An image state outside a dielectric in a parallel magnetic field

The image charge is 0.5, so v = 0.125/z. In atomic units H = −½ d²/dz² + V on the continuum z > 0, with a hard wall at 0 and V = −v + 0.000002z², for B = 0.002 and an orbit centred on the wall. Enclose E, the second level.

Bounds are rounded outwards (lower ones down, upper ones up), and coefficients so as to lower each tangent and raise the parabola; even an exact value may get a small safety margin. Gaps and percentages come from the printed numbers.

Since V ≥ −0.125/z, the Coulomb level with one node, n = 2, gives E ≥ −0.125²/(2·2²) = −1/512. V is convex in 1/z, so it lies above its tangent at z = 23, 0.003173 − 0.1737/z. Hence E ≥ 0.003173 − 0.1737²/(2·2²) ≥ −0.000599. V is concave in z², so it lies below the parabola −0.005067 + 0.000003234z² that touches at z = 37. Its frequency is ω = √0.000006468, so E ≤ −0.005067 + 3.5ω ≤ 0.003835.

Some values, each from the unrounded v:
z | V | tangent | parabola
0.9 | −0.139 | −0.190 | −0.00506
3 | −0.0416 | −0.0547 | −0.00504
8 | −0.0155 | −0.0185 | −0.00486
20 | −0.00545 | −0.00551 | −0.00377
30 | −0.00237 | −0.00262 | −0.00216
50 | 0.00250 | −3.01e-4 | 0.00302
80 | 0.0112 | 0.00100 | 0.0156
200 | 0.0794 | 0.00230 | 0.124

Temple's E ≥ ⟨H⟩ − variance/(ρ − ⟨H⟩) needs a floor ρ under all but two levels. The tangent at z = 33, with n = 3, gives 0.006533 − 0.2688²/(2·3²) ≥ 0.002518. Counting nodes in a staircase below V gives ρ = 0.00578.

Lehmann's and Ritz's bounds from z (1 + (α − 0.125)z)exp(−αz), with a geometric sequence of α chosen afresh in each row. The moments (uncertified) are Ritz's, and the variance is that of the mixture with the highest Temple bound. Gaps are relative to the last ⟨v⟩.
functions | first α | ratio | ⟨z⟩ | ⟨v⟩ | variance | lower | upper | gap/⟨v⟩ | seconds, given the α
2 | 0.11 | 1.2 | 32.2 | 0.00665 | 1.4e-6 | 0.00080 | 0.00110 | 0.045 | 0.02
3 | 0.12 | 1.2 | 30.3 | 0.00670 | 5.2e-7 | 0.000888 | 0.000981 | 0.014 | 0.02
4 | 0.09 | 1.2 | 30.6 | 0.00665 | 2.6e-7 | 0.000934 | 0.000967 | 0.0050 | 0.02
6 | 0.1 | 1.2 | 30.4 | 0.00667 | 7.1e-8 | 0.0009509 | 0.0009552 | 6.5e-4 | 0.03
9 | 0.09 | 1.2 | 30.4 | 0.00666 | 3.8e-9 | 0.00095327 | 0.00095355 | 4.2e-5 | 0.04
13 | 0.05 | 1.2 | 30.4 | 0.00666 | 7.9e-11 | 0.000953470 | 0.000953485 | 2.3e-6 | 0.06
18 | 0.03 | 1.2 | 30.4 | 0.00666 | 8.7e-12 | 0.0009534812 | 0.0009534830 | 2.7e-7 | 0.08

So 0.0009534812 ≤ E ≤ 0.0009534830. Half of the variance comes from z < 55 with two functions, and from z < 49 with 18. Relative to ⟨v⟩, the earlier lower bounds fall short of the best upper one by 44% (Coulomb) and 23% (tangent).

Some low levels:
level | tangent | parabola | lower | upper
1 | −0.0077 | −0.00289 | −0.0074547 | −0.0074546
2 | −0.000599 | 0.003835 | 0.0009534 | 0.0009535
3 | 0.002518 | 0.008551 | 0.0059538 | 0.0059557
4 | 0.00506 | 0.012927 | 0.010474 | 0.010492